Raising a lower bound a few operators at a time: one Cl–H σ bond and one unpaired electron of F···Cl···H with Cl 2.00 Å from F and 1.74 Å from H

The reacting complex F···Cl···H, with Cl 2.00 Å from F and 1.74 Å from H, in a straight line. We keep 3 electrons in 3 atom-centred combinations of ROHF/6-31G orbitals of the doublet, and freeze the other 24. They are 1 = p(Cl→H), 2 = s(H), 3 = pz(F).

Let a_p and b_p remove an up and a down electron from orbital p, and E_pq = a_p†a_q + b_p†b_q. Then H = Σ h_pq E_pq + ½ Σ (pq|rs) (E_pq E_rs − δ_qr E_ps) is defined by these rounded integrals, with h_pq = h_qp and (pq|rs) = (qp|rs) = (rs|pq). Any others are set to zero. That can drop small repulsion integrals, apart from their mean field, which we add to h. With that and the rounding, this H is only a model of the active space. Energies are in millihartree.
h11 = −1188, h22 = −999, h33 = −1236, h12 = −157, h13 = 122, h23 = −2
(11|11) = 580, (11|22) = 328, (11|33) = 278, (22|22) = 719, (22|33) = 147, (33|33) = 939
(12|12) = 6, (13|13) = 3
(11|12) = −7, (11|13) = −6, (22|12) = 2, (22|13) = −4, (33|12) = −11, (33|13) = 21, (33|23) = −10

E₀ is the lowest energy of this finite-basis H for 3 electrons with total spin 1/2. ⟨H⟩ is linear in the moments γ_pq = ⟨E_pq⟩ and Γ(pq|rs) = ⟨E_pq E_rs⟩ − δ_qr γ_ps, the spin-free one- and two-electron reduced density matrices (RDMs). As H is real, we can take the state to be real, with γ_pq = γ_qp and Γ(pq|rs) = Γ(rs|pq) = Γ(qp|sr). Minimizing ⟨H⟩ over all values of the moments that meet a chosen set of necessary conditions is a semidefinite program, and gives a lower bound (the variational 2-RDM method, or bootstrap).

Our operators are the excitations E_pq, the triplet excitations M_pq = √6 b_p†a_q, the singlet pairs S_pq = b_q a_p + b_p a_q, the triplet pairs T_pq = √6 a_q a_p, the hole pairs S† and T†, and c_p = √2 a_p and c†. The square roots only clear fractions. Averaging a state over all directions of its spin leaves γ and Γ unchanged, so we always do so, for trial states too. Then γ and Γ determine the averages of our operators' products. Normal ordering gives
⟨M_pq†M_rs⟩ = 3δ_pr γ_qs − Γ(qp|rs) − 2Γ(qs|rp)
⟨S_pq†S_rs⟩ = Γ(pr|qs) + Γ(ps|qr)
⟨T_pq†T_rs⟩ = Γ(pr|qs) − Γ(ps|qr)
For holes, add 2δ_pq w_rs + 2δ_rs w_pq − δ_ps w_rq − δ_rq w_ps to each Γ(pq|rs), where w = δ − γ.

The N-representability conditions that we impose are:
- Sum rules, two for the number of electrons and one for the total spin: R = Σ γ_pp − 3, R_pq = Σ_r Γ(pq|rr) − 2γ_pq and V = Σ Γ(pq|qp) are zero.
- Box bounds: 0 ≤ γ_pp ≤ 2, 0 ≤ Γ(pp|qq) ≤ 4, and any other γ is within ±1 and Γ within ±2.
- ⟨A†A⟩ ≥ 0 for each single operator A above.
- The square O†O has ⟨O†O⟩ ≥ 0 for every real combination O of the operators in a chosen basis, so that their moment matrix ⟨A†B⟩ is positive semidefinite. It has a block for each type of operator, and the constant 1 counts as type E. Complete blocks give the P (S, T), Q (S†, T†) and G (E, M) conditions.

This H is small enough to diagonalize, so we do that first. To make a trial state, we take the main kets of the exact lowest state, and optimize and round their amplitudes. This trial state, which we don't normalize, gives an upper bound. In its kets, pq creates the singlet pair a_p†b_q† + a_q†b_p†, pp creates a_p†b_p†, and a lone p creates a_p†.
ψ = 50|12 3⟩ + 49|11 3⟩ + 27|22 3⟩ + 20|33 2⟩ − 17|13 2⟩ + 13|11 2⟩ + 13|33 1⟩ − 5|22 1⟩
Its energy is U ≈ −2925.802. The orbitals hold 1.13, 0.84 and 1.03 electrons. By the gap we mean U minus the lower bound, and by a gain or loss a rise or fall of the lower bound. We also solve with complete blocks beforehand, and use that bound and E₀ to judge our progress and decide when to stop.

We start with the operators that come nearest to annihilating ψ, those whose ⟨A†A⟩ in ψ is under 0.7 times its average over all states with this number and spin:
Block E: E22, E23, E32
Block M: M12, M13
Block S: S22, S23, S33
Block S†: S11†, S23†, S33†
Block T: T12
Block T†: T12†
The bound is then −3419.

At each step we look for single operators or small groups that would rule out the current minimizer, and shortlist them, mainly by cheap estimates that use ψ. We try each candidate by solving again, and keep the one that raises the bound most per operator. Those that we show or work through are picked afterwards: the winner, and a sample that favours large gains and violations. Choices are made before rounding, and ties or very near ties are broken arbitrarily. Gains, losses and computed bounds follow from the rounded gaps, so a very small gain or loss shows as zero. Moments, matrix entries, weights and other diagnostics are each rounded from unrounded values, so they can disagree in the last digits, or show as zero when small. Numbers are computed in floating point unless they are called proved. Proved bounds are rounded outwards, and the windows between them come from the printed numbers. By the minimizer we mean the optimal moments, taken near their analytic centre if they aren't unique.

The dual solution is a certificate: it writes ⟨H⟩ as the bound plus nonnegative terms, such as weighted squares. A term's slack is its value in ψ, so the slacks add up to the gap and show where the bound, or ψ, falls short. In a tight certificate, an operator's square can therefore have a large weight only if the operator nearly annihilates ψ. A certificate's split into squares isn't unique, so squares that we quote in different places can come from different splits.

Step 1. The gap is 493. We try 27 candidates, and show 13.
Slack in each block or other part of the certificate, leaving out any that rounds to zero: box bounds 401, single operators 50, S 35, S† 7.
Terms with most slack, taking at most one from each block: 224(1 + γ13) has 153; 52(2 + Γ(13|33)) has 93; 320(1 − γ12) has 56.
(a) The minimizer has Γ(13|33) = −2 (−0.21 in ψ; coefficient 42 in ⟨H⟩, counting every term with this moment), Γ(11|33) = 1.00, Γ(13|31) = 0 and Γ(33|33) = 0.00. For O = S33 + 0.9 S13,
⟨O†O⟩ = 2Γ(33|33) + 0.81[Γ(11|33) + Γ(13|31)] + 3.6Γ(13|33) = 0.00 + 0.81 − 7.20 = −6.39, against 0.16 in ψ.
Adding S13 would constrain Γ(13|33) and Γ(12|33), whose box-bound terms have slack 93 + 22 = 115. It gains 106.
(b) The minimizer has Γ(12|22) = −2 (0.29 in ψ; coefficient 4 in ⟨H⟩), γ11 = 1.00, γ12 = 1, γ22 = 1, Γ(11|22) = 1.00, Γ(12|21) = −1.00 and Γ(22|22) = 0. For O = S12† + S22†,
⟨O†O⟩ = [2 − γ11 − γ22 + Γ(11|22) + Γ(12|21)] + [4 − 4γ22 + 2Γ(22|22)] + 2[2Γ(12|22) − 2γ12] = 0.00 + 0.00 − 12.00 = −12.00, against 0.1 in ψ.
Adding S12† and S22† would constrain γ13, γ12, Γ(12|22), Γ(11|12) and 2 more, whose box-bound terms have slack 153 + 56 + 16 + 16 + 17 = 258. They gain 82, and separately they gain 18 and 12.
(c) The minimizer has Γ(11|13) = 2 (−0.15 in ψ; coefficient −12 in ⟨H⟩), γ13 = −1 (−0.32 in ψ; coefficient 244 in ⟨H⟩), γ33 = 1.00 and Γ(11|11) = 0. For O = M13 + 0.9 M11,
⟨O†O⟩ = [3γ33 − 2Γ(11|33) − Γ(13|31)] + 0.81[3γ11 − 3Γ(11|11)] + 1.8[3γ13 − 3Γ(11|13)] = 1.00 + 2.43 − 16.20 = −12.77, against 1.9 in ψ.
Adding M11 would constrain γ13, γ12, Γ(11|12) and Γ(11|13), whose box-bound terms have slack 153 + 56 + 16 + 4 = 229. It gains 13.
Gains from other candidates: E11 and E12 → 46; E12 → 20; E31 → 4; M11, M21 and M22 → 79; M21 → 8; M23 → 17; M33 → 67; S11 → 12; S12† → 18; S13† → 60.
We keep S13, which takes a singlet pair from p(Cl→H) and pz(F). The new certificate has S13 in the square of S33 + 0.12 S13 − 0.05 S23, with weight 110.

Step 2. The gap is 387. We try 23 candidates, and show 10.
(a) The minimizer has γ13 = −1 (−0.32 in ψ; coefficient 244 in ⟨H⟩), Γ(11|11) = 0 (0.46 in ψ), Γ(11|13) = 0.06 (−0.15 in ψ; coefficient −12 in ⟨H⟩), γ11 = 0.99, γ33 = 1.01, Γ(11|33) = 0.99 and Γ(13|31) = 0. For O = S11† − 0.8 S13†,
⟨O†O⟩ = [4 − 4γ11 + 2Γ(11|11)] + 0.64[2 − γ11 − γ33 + Γ(11|33) + Γ(13|31)] − 1.6[2Γ(11|13) − 2γ13] = 0.04 + 0.63 − 3.39 = −2.72, against 0.33 in ψ.
Adding S13† would constrain γ13, γ12, Γ(12|33) and Γ(13|32), whose box-bound terms have slack 150 + 56 + 20 + 2 = 228. It gains 104.
(b) The minimizer has Γ(12|12) = −2 (0.24 in ψ; coefficient 6 in ⟨H⟩), γ22 = 1, Γ(11|22) = 0.99 and Γ(12|21) = −0.99. For O = M12 − M21,
⟨O†O⟩ = [3γ22 − 2Γ(11|22) − Γ(12|21)] + [3γ11 − 2Γ(11|22) − Γ(12|21)] + 6Γ(12|12) = 2.01 + 1.98 − 12.00 = −8.01, against 3.5 in ψ.
Adding M21 would constrain Γ(12|12), whose box-bound term has slack 13. It gains 8. The new minimizer satisfies this square mainly by moving Γ(12|12) from −2 to −0.67.
(c) The minimizer has Γ(12|22) = −2 (0.29 in ψ; coefficient 4 in ⟨H⟩) and Γ(22|22) = 0. For O = S12 + S22,
⟨O†O⟩ = [Γ(11|22) + Γ(12|21)] + 2Γ(22|22) + 4Γ(12|22) = 0.00 + 0.00 − 8.00 = −8.00, against 2.7 in ψ.
Adding S12 would constrain Γ(12|22) and Γ(13|22), whose box-bound terms have slack 16 + 7 = 23. It gains 36.
Gains from other candidates: E11 and E12 → 47; E11, E12 and E21 → 76; E12 → 22; E31 → 5; M21 and M22 → 52; M22 → 22; M23 → 18.
We keep S13†, which puts a singlet pair into p(Cl→H) and pz(F).

Step 3. The gap is 282.8. We try 22 candidates, and show 11.
Slack by part: box bounds 159, single operators 109, S 9, S† 6.
Terms with most slack: 320(1 − γ12) has 56; the square of T13† with weight 50 has 44.
(a) The minimizer has Γ(12|22) = −2 (0.29 in ψ; coefficient 4 in ⟨H⟩), γ11 = 1.00, γ12 = 1, γ22 = 1, Γ(11|22) = 1.11, Γ(12|21) = −1.00 and Γ(22|22) = 0. For O = S12† + S22†,
⟨O†O⟩ = [2 − γ11 − γ22 + Γ(11|22) + Γ(12|21)] + [4 − 4γ22 + 2Γ(22|22)] + 2[2Γ(12|22) − 2γ12] = 0.11 + 0.00 − 12.00 = −11.89, against 0.1 in ψ.
Adding S12† and S22† would constrain γ12, Γ(11|12), Γ(12|22) and Γ(12|12), whose box-bound terms have slack 56 + 17 + 14 + 13 = 100. They gain 84.3, and separately they gain 17.5 and 15.2.
(b) For O = S12 + S22,
⟨O†O⟩ = [Γ(11|22) + Γ(12|21)] + 2Γ(22|22) + 4Γ(12|22) = 0.11 + 0.00 − 8.00 = −7.89, against 2.7 in ψ.
Adding S12 would constrain Γ(12|22), whose box-bound term has slack 14. It gains 36.0.
Gains from other candidates: E11 and E12 → 58.3; E12 and E33 → 49.0; E21 → 9.7; M21 → 8.5; M21 and M22 → 53.0; M22 → 22.2; M23 → 24.7; S11 → 33.6; T13 → 0.0.
We keep S12† and S22†. The operator S12† + 0.8 S22† puts an electron into the bonding combination of p(Cl→H) and s(H), φ1 + 0.8φ2 (where φ_p is orbital p), which already holds 1.82 electrons. So its square averages to only 0.15 in ψ, against 1.3 for S12† alone. The new certificate has S12† in the square of S22† + 0.73 S12† + 0.31 S11†, with weight 8.9.

In tables, O combines the new operators, and perhaps some already in the basis, so that its square has a negative average at the minimizer.

Step 4. The gap is 198.5. We try 19 candidates, and show 7.
Slack by part: box bounds 80, single operators 81, S 23, S† 15.
The off-diagonal moments that lower the minimizer's energy most, relative to ψ, are γ13 = −0.90 (−0.32 in ψ; coefficient 244 in ⟨H⟩), γ12 = 1 (0.83 in ψ; coefficient −314 in ⟨H⟩) and Γ(13|33) = −0.47 (−0.21 in ψ; coefficient 42 in ⟨H⟩).
The minimizer has Γ(12|33) = 0.05 (0.84 in ψ; coefficient −22 in ⟨H⟩) and Γ(13|32) = 0.22 (−0.47 in ψ; coefficient 0 in ⟨H⟩). For A = T13† and B = T23†,
⟨A†A⟩ = 6 − 3γ11 − 3γ33 + Γ(11|33) − Γ(13|31) = 0
⟨A†B⟩ = −3γ12 + Γ(12|33) − Γ(13|32) = −3.18, ⟨B†B⟩ = 6 − 3γ22 − 3γ33 + Γ(22|33) − Γ(23|32) = 0.88
So O = A + 0.9B has ⟨O†O⟩ = −5.0, against 0.32 in ψ.
Adding T13† and T23† would constrain γ12, whose box-bound term has slack 56. They gain 154.5, and separately they gain 0.0 and 4.4.
Other candidates:
add | O | ⟨O†O⟩ | in ψ | gain
E21 | E21 − 0.8 E22 | −2.5 | 0.53 | 142.2
M22 | M12 + 0.8 M22 | −0.95 | 0.55 | 56.2
M31, M32 | M31 − 0.8 M32 | −3.2 | 0.33 | 128.7
S11, S12 | S11 − S12 | −3.9 | 0.09 | 194.4
S12 | S12 − S22 | −3.7 | 0.36 | 147.4
c1†, c2†, c3† | c1† + 0.7 c2† − 0.6 c3† | −0.53 | 0.24 | 41.8
We keep S12, which takes a singlet pair from p(Cl→H) and s(H). To see why S22 and S12 go together, note that S22|22 3⟩ = S12|12 3⟩. These kets have amplitudes 27 and 50 in ψ, so they cancel in S22 − 0.54 S12. Its square averages to 0.0090 in ψ, against 0.27 for S22 alone. The new certificate has S12 in the square of S22 − 0.7 S12 − 0.11 S23 − 0.03 S33 + …, with weight 91.

If a square averages to −v at the minimizer, forcing it up to zero should raise the bound by about kv²/2, where k is its stiffness. A new operator often gains more than that, since it allows other squares too. One extra solve gives the stiffness of every square: 1/k = gᵀ(∇²Φ)⁻¹g, where g is the gradient of that average with respect to the independent moments, and Φ = −μ Σ log det is the interior-point solver's barrier, summed over the blocks and scalar inequalities, at the central path's point with μ = gap/200. These estimates can be a poor guide, so we leave them out at steps where box bounds account for much of the gap, and out of a step's table, or its set of worked examples, if that has an estimate far above the gap.

Step 5. The gap is 51.1. We try 17 candidates, and show 11.
Terms with most slack: the square of S11† − 0.05 S33† + … with weight 71 has 27; the square of S22 + 0.77 S13 − 0.75 S12 + 0.73 S33 + … with weight 46 has 7.
(a) The minimizer has Γ(12|22) = 0.435 (0.29 in ψ; coefficient 4 in ⟨H⟩), Γ(11|22) = 0.79 (0.69 in ψ), Γ(22|22) = 0.30 (0.13 in ψ), γ22 = 0.914 and Γ(12|21) = 0.50. For O = M12 + 0.6 M22,
⟨O†O⟩ = [3γ22 − 2Γ(11|22) − Γ(12|21)] + 0.36[3γ22 − 3Γ(22|22)] − 3.6Γ(12|22) = 0.66 + 0.66 − 1.57 = −0.25, against 0.30 in ψ.
Adding M22 would give the enlarged matrix the lowest eigenvalue −0.17, whose eigenvector's square has stiffness 230, which suggests a gain of 3.3. It gains 2.2.
(b) The minimizer has Γ(12|33) = 0.57 (0.84 in ψ; coefficient −22 in ⟨H⟩), γ12 = 1 (0.83 in ψ; coefficient −314 in ⟨H⟩), γ11 = 1.00 (1.13 in ψ), Γ(11|33) = 1.21, Γ(13|31) = −0.34, Γ(13|32) = −0.08, Γ(22|33) = 0.75 and Γ(23|32) = −0.41. For O = M31 − 0.8 M32,
⟨O†O⟩ = [3γ11 − 2Γ(11|33) − Γ(13|31)] + 0.64[3γ22 − 2Γ(22|33) − Γ(23|32)] − 1.6[3γ12 − 2Γ(12|33) − Γ(13|32)] = 0.92 + 1.06 − 3.10 = −1.12, against 0.33 in ψ.
Adding M31 and M32 would give eigenvalue −0.75 and stiffness 130, so we expect 37. They gain 28.4, though neither helps alone.
(c) The minimizer has Γ(11|12) = 0.99 (0.52 in ψ; coefficient −14 in ⟨H⟩) and Γ(11|11) = 0 (0.46 in ψ). For O = S11 − 0.7 S12,
⟨O†O⟩ = 2Γ(11|11) + 0.49[Γ(11|22) + Γ(12|21)] − 2.8Γ(11|12) = 0.00 + 0.63 − 2.77 = −2.14, against 0.08 in ψ.
Adding S11 would give eigenvalue −1.8 and stiffness 36, so we expect 58, except that a gain can't exceed the gap. It gains 47.0.
Gains from other candidates: E11 and E12 → 43.3; M11 and M21 → 19.7; M11, M21 and M31 → 40.5; M11, M21 and M33 → 28.1; T13† and T23† → 40.6; T23† → 11.4; c1, c2 and c3 → 6.3; c1†, c2† and c3† → 6.3.
We keep S11, which takes a singlet pair from p(Cl→H). The operator S11 − 1.2 S12 takes an electron from the antibonding combination of p(Cl→H) and s(H), φ1 − 1.2φ2, which holds only 0.15 electrons. So its square averages to only 0.22 in ψ, against 0.92 for S11 alone. The new certificate has S11 in the square of S11 − 0.69 S12 + 0.34 S13 − 0.16 S22 + …, with weight 31.

Step 6. The gap is 4.08. We try 14 candidates.
As a check, we then solve for each operator not yet in block M, with these gains: M11 → 0.04; M21 → 0.00; M22 → 0.00; M23 → 0.00; M31 → 0.00; M32 → 0.00; M33 → 0.00.
And for each not yet in block T: T13 → 0.24; T23 → 0.34.
And for each not yet in block T†: T13† → 0.01; T23† → 0.36.
The best of these is also the best of our candidates. We keep T23†, which puts a triplet pair into s(H) and pz(F). The new certificate has T23† in the square of T12† + 0.3 T23†, with weight 22, and its cross terms with T23† supply 39 of the coefficient 244 of γ13 in ⟨H⟩.

Step 7. The gap is 3.72. We try 11 candidates, and show 5.
Terms with most slack: the square of S23† + 0.78 S13† + 0.67 S22† + 0.65 S12† + … with weight 23 has 1.2; the square of S23 − 0.69 S13 − 0.48 S33 + 0.43 S22 + … with weight 35 has 1.1.
The minimizer has Γ(12|21) = 0.62 (0.56 in ψ; coefficient 6 in ⟨H⟩). For A = M12, B = M22, C = M32 and D = M33,
⟨A†A⟩ = 3γ22 − 2Γ(11|22) − Γ(12|21) = 0.501
⟨A†B⟩ = −3Γ(12|22) = −0.882, ⟨B†B⟩ = 3γ22 − 3Γ(22|22) = 2.113
⟨A†C⟩ = −Γ(12|23) − 2Γ(13|22) = 0.409, ⟨B†C⟩ = −3Γ(22|23) = 0.081, ⟨C†C⟩ = 3γ22 − 2Γ(22|33) − Γ(23|32) = 1.48
⟨A†D⟩ = −Γ(12|33) − 2Γ(13|32) = 0.091, ⟨B†D⟩ = −Γ(22|33) − 2Γ(23|32) = 0.47, ⟨C†D⟩ = 3γ23 − 3Γ(23|33) = 0.21, ⟨D†D⟩ = 3γ33 − 3Γ(33|33) = 2.81
So O = A + 0.44B − 0.3C − 0.1D has ⟨O†O⟩ = −0.019, against 0.042 in ψ.
Adding M22, M32 and M33 would give eigenvalue −0.016 and stiffness 11000, so we expect 1.4. They gain 0.45, though none of them helps alone.
Other candidates:
add | lowest eigenvector of the enlarged matrix | eigenvalue −v | eigenvector's square in ψ | k | kv²/2 | gain
1, E13, E21 | 0.8 E23 + 0.6 E13 + 0.1 E21 + 0.2 + … | −0.00076 | 0.020 | 130000 | 0.04 | 0.05
E12, E13, E21 | 0.8 E23 + 0.6 E13 + 0.08 E21 + 0.07 E12 + … | −0.00080 | 0.021 | 130000 | 0.04 | 0.05
M11, M32, M33 | 0.9 M12 − 0.4 M11 − 0.1 M13 − 0.1 M32 + … | −0.016 | 0.035 | 11000 | 1.4 | 0.58
M22, M32 | 0.9 M12 + 0.4 M22 − 0.3 M32 − 0.03 M13 | −0.0019 | 0.048 | 5500 | 0.01 | 0.01
We keep M11, M32 and M33.

Step 8. The gap is 3.14. We try 10 candidates, and show 6.
add | O | ⟨O†O⟩ | in ψ | gain
E12, E13, E21 | E23 + 0.68 E13 + 0.11 E21 + 0.1 E32 + 0.08 E12 + 0.08 E22 | −0.00087 | 0.031 | 0.03
M21 | M12 − 0.59 M11 − 0.15 M13 − 0.13 M32 − 0.12 M33 − 0.11 M21 | −0.00077 | 0.045 | 0.03
M21, M22 | M12 − 0.5 M21 − 0.43 M11 + 0.43 M22 − 0.2 M32 − 0.17 M33 | −0.021 | 0.031 | 0.98
M21, M22, M23 | M21 − 0.6 M12 − 0.6 M22 + 0.5 M11 + 0.2 M23 + 0.2 M33 | −0.026 | 0.043 | 1.74
M22 | M12 + 0.31 M22 − 0.26 M32 − 0.15 M11 − 0.1 M33 | −0.0034 | 0.029 | 0.23
M31 | M12 − 0.5 M11 − 0.3 M32 + 0.17 M31 − 0.15 M13 − 0.07 M33 | −0.0070 | 0.030 | 0.28
We keep M21, M22 and M23. Note that M21|11 3⟩ = M22|12 3⟩. These kets have amplitudes 49 and 50 in ψ, so they cancel in M21 − 0.98 M22. Its square averages to 0.33 in ψ, against 1.5 for M21 alone. The new certificate has M22 in the square of M12 − 0.8 M21 − 0.61 M11 + 0.56 M22 + …, with weight 39, and its cross terms with M22 supply −105 of the coefficient −314 of γ12 in ⟨H⟩.

With 13 operators added, the bound is −2927.199 and the gap is 1.397. We stop here, because little is left to gain in this way.

To judge what completing one block would gain, we can add up kv²/2 over the negative eigenvectors that it would have at the last minimizer:
block | lowest eigenvalue | Σ kv²/2 | gain
E | −0.000036 | <0.001 | 0.001
M | −0.0027 | 0.14 | 0.174
T | 0.047 | 0 | 0.000
T† | 0.046 | 0 | 0.000
Completing every block, which gives all of P, Q and G, would leave a gap of 1.213. Adding the T1 and T2 conditions as well, ⟨O†O + OO†⟩ ≥ 0 for every cubic O, would leave 0.045.

To see which of the first 7 choices still matter, we take each out of the final basis in turn:
operators | gain when added | loss if removed now
S13 | 106 | 22.32
S13† | 104 | 25.80
S12†, S22† | 84.3 | 14.69
S12 | 147.4 | 28.6
S11 | 47.0 | 2.02
T23† | 0.36 | 0.000
M11, M32, M33 | 0.58 | 2.03

For a proof in whole numbers, we take the conditions that we chose, and leave out operators or split blocks wherever that loses little. We then search for whole numbers near their sum-of-squares certificate for 40⟨H⟩, by lattice reduction and simulated annealing, having found nothing good enough for 10⟨H⟩ or 20⟨H⟩. Each Gram matrix Z below is given by its lower triangle. It is positive semidefinite, since in Gaussian elimination every pivot is positive, and so Σ Z_AB ⟨A†B⟩ ≥ 0.

M12: 1497
M21: −1222 1011
M11: −908 745 554
M22: 853 −704 −518 492
M23: −321 268 196 −187 74
M13: −290 242 177 −169 67 61
M33: −286 234 174 −163 61 55 55
M32: −206 167 124 −117 44 40 39 29
Pivots: 1497, 13, 2.2, 0.46, 2.1, 0.31, 0.14, 0.03

S33: 4077
S22: −134 3637
S13: 2021 −549 1074
S11: 285 −1192 336 902
S12: 129 −770 136 −118 451
S23: 125 93 53 157 −149 97
Pivots: 4077, 3633, 8.1, 322, 0.31, 0.47

S33†: 5630
S22†: 200 1670
S12†: −69 1194 993
S11†: −255 −581 −106 906
S13†: −1554 318 214 −226 571
S23†: 130 −244 −127 206 −90 122
Pivots: 5630, 1663, 131, 1.4, 16, 1.1

Sum rules: −26967 R + 10030 R11 − 642 R12 + 142 R13 + 5626 R22 − 1220 R23 − 85 R33 − 384 V
Subtract the averages of all these from 40⟨H⟩. For example, these coefficients of 40⟨H⟩ split as follows:
γ12: −12560 = −9672 (M) − 4172 (S†) + 1284 (sum rules)
γ13: 9760 = 2670 (M) + 7374 (S†) − 284 (sum rules)
Γ(11|12): −560 = 978 (M) − 472 (S) − 424 (S†) − 642 (sum rules)
Γ(12|33): −880 = −164 (M) + 106 (S) − 180 (S†) − 642 (sum rules)
Γ(13|33): 1680 = −330 (M) + 8084 (S) − 6216 (S†) + 142 (sum rules)
Every moment cancels, and the remainder is −117097.
So E₀ ≥ −117097/40. The computed bound was −2927.199, so this shorter proof gives up 0.226.

With the trial state, we have proved −2927.425 ≤ E₀ ≤ −2925.801, a window of 1.624. Our earlier diagonalization gave E₀ ≈ −2925.846, so the lower bound is off by 1.579 and the upper by 0.045.